Local energies for the Bose–Hubbard model on an octahedron

The bonds ⟨ij⟩ are 1–2, 1–3, 1–4, 1–5, 2–3, 2–4, 2–6, 3–5, 3–6, 4–5, 4–6, 5–6. N bosons have H = −Σ t(bᵢ†bⱼ + bⱼ†bᵢ) + Σ U nᵢ(nᵢ − 1)/2. Enclose the lowest eigenvalue E₀ for
  (a) N = 3; t = 3; U = 8
  (b) N = 3; t = 3; U = 4
  (c) N = 3; t = 1; U = 8

Bounds are rounded outwards (lower ones down, upper ones up). Percentages come from the rounded numbers as printed.

(a) Use the symmetric wavefunction ψ of the N positions, labelled by the sites' occupations. A hop from a site with n bosons then carries a factor n. No off-diagonal element is positive, so by Perron–Frobenius some ground state is nonnegative and has every symmetry. Up to the site permutations (1 2 3 6 5 4), (1 6) and (1 2 6 5), the amplitudes (with their weights) are ψ₁ on 300000 (6), ψ₂ on 210000 (72), ψ₃ on 200001 (18), ψ₄ on 111000 (48), ψ₅ on 110010 (72). The weight w counts the configurations that share an amplitude, times N!/Π nᵢ!. H is symmetric for the squared norm Σ wψ², and ⟨H⟩ = Σ wψ(Hψ)/Σ wψ². On the amplitudes, H acts as
  (Hψ)₁ = 24ψ₁ − 36ψ₂
  (Hψ)₂ = −3ψ₁ − 4ψ₂ − 3ψ₃ − 12ψ₄ − 6ψ₅
  (Hψ)₃ = −12ψ₂ + 8ψ₃ − 24ψ₅
  (Hψ)₄ = −18ψ₂ − 18ψ₅
  (Hψ)₅ = −6ψ₂ − 6ψ₃ − 12ψ₄ − 12ψ₅
The row sums are −12, −28, −28, −36, −36, so E₀ ≥ −36 (Gershgorin).

For any positive ψ, the lowest level is a weighted average of the entry-by-entry ratios Hψ/ψ, as the overlap of ψ with that nonnegative ground state shows. So the least ratio is a lower bound (Barta), while ⟨H⟩ is an upper bound. ψ = (3, 4, 4, 5, 5) gives Hψ = (−72, −127, −136, −162, −168), with ratios −24, −31.75, −34, −32.4, −33.6. The least gives E₀ ≥ −34, and ⟨H⟩ = (−1296 − 36576 − 9792 − 38880 − 60480)/(54 + 1152 + 288 + 1200 + 1800) ≤ −32.7156.

ψ = (9, 14, 16, 18, 19) gives Hψ = (−288, −461, −496, −594, −624), with ratios of about −32, −32.93, −31, −33, −32.84. The least gives E₀ ≥ −33, and ⟨H⟩ = (−15552 − 464688 − 142848 − 513216 − 853632)/(486 + 14112 + 4608 + 15552 + 25992) ≤ −32.7561.

ψ = (23, 35, 38, 45, 47) gives Hψ = (−708, −1145, −1244, −1476, −1542), with ratios of about −30.78, −32.71, −32.74, −32.8, −32.81. The least gives E₀ ≥ −1542/47 ≥ −32.8086, and ⟨H⟩ = (−97704 − 2885400 − 850896 − 3188160 − 5218128)/(3174 + 88200 + 25992 + 97200 + 159048) ≤ −32.7618.

Hence −32.8086 ≤ E₀ ≤ −32.7618, a gap of 0.14% of the trial energy's depth below the best unsymmetrized configuration (at 0). Numerically (uncertified) E₀ ≈ −32.7626, so the lower bound has 98% of the slack.

(b) Now
  (Hψ)₁ = 12ψ₁ − 36ψ₂
  (Hψ)₂ = −3ψ₁ − 8ψ₂ − 3ψ₃ − 12ψ₄ − 6ψ₅
  (Hψ)₃ = −12ψ₂ + 4ψ₃ − 24ψ₅
  (Hψ)₄ = −18ψ₂ − 18ψ₅
  (Hψ)₅ = −6ψ₂ − 6ψ₃ − 12ψ₄ − 12ψ₅
The row sums are −24, −32, −32, −36, −36, so E₀ ≥ −36.

ψ = (10, 12, 13, 14, 14) gives Hψ = (−312, −417, −428, −468, −486), with ratios of about −31.2, −34.75, −32.92, −33.43, −34.71. The least gives E₀ ≥ −139/4 = −34.75, and ⟨H⟩ = (−18720 − 360288 − 100152 − 314496 − 489888)/(600 + 10368 + 3042 + 9408 + 14112) ≤ −34.2004.

ψ = (56, 71, 75, 81, 83) gives Hψ = (−1884, −2431, −2544, −2772, −2844), with ratios of about −33.64, −34.24, −33.92, −34.22, −34.27. The least gives E₀ ≥ −2844/83 ≥ −34.2651, and ⟨H⟩ = (−633024 − 12427272 − 3434400 − 10777536 − 16995744)/(18816 + 362952 + 101250 + 314928 + 496008) ≤ −34.2113.

Hence −34.2651 ≤ E₀ ≤ −34.2113, a gap of 0.16% of the trial energy's depth below the best unsymmetrized configuration (at 0). Numerically E₀ ≈ −34.2117, so the lower bound has over 99% of the slack.

(c) Now
  (Hψ)₁ = 24ψ₁ − 12ψ₂
  (Hψ)₂ = −ψ₁ + 4ψ₂ − ψ₃ − 4ψ₄ − 2ψ₅
  (Hψ)₃ = −4ψ₂ + 8ψ₃ − 8ψ₅
  (Hψ)₄ = −6ψ₂ − 6ψ₅
  (Hψ)₅ = −2ψ₂ − 2ψ₃ − 4ψ₄ − 4ψ₅
The row sums are 12, −4, −4, −12, −12, so E₀ ≥ −12.

ψ = (2, 3, 4, 6, 6) gives Hψ = (12, −30, −28, −54, −62), with ratios of about 6, −10, −7, −9, −10.33. The least gives E₀ ≥ −31/3 ≥ −10.3334, and ⟨H⟩ = (144 − 6480 − 2016 − 15552 − 26784)/(24 + 648 + 288 + 1728 + 2592) = −48/5 = −9.6.

ψ = (3, 6, 7, 11, 12) gives Hψ = (0, −54, −64, −108, −118), with ratios of about 0, −9, −9.14, −9.82, −9.83. The least gives E₀ ≥ −59/6 ≥ −9.8334, and ⟨H⟩ = (−23328 − 8064 − 57024 − 101952)/(54 + 2592 + 882 + 5808 + 10368) = −7932/821 ≤ −9.6613.

ψ = (13, 36, 43, 70, 77) gives Hψ = (−120, −346, −416, −678, −746), with ratios of about −9.23, −9.61, −9.67, −9.69, −9.69. The least gives E₀ ≥ −746/77 ≥ −9.6884, and ⟨H⟩ = (−9360 − 896832 − 321984 − 2278080 − 4135824)/(1014 + 93312 + 33282 + 235200 + 426888) = −8845/914 ≤ −9.6772.

Hence −9.6884 ≤ E₀ ≤ −9.6772, a gap of 0.12% of the trial energy's depth below the best unsymmetrized configuration (at 0). Numerically E₀ ≈ −9.6773, so the lower bound has over 99% of the slack.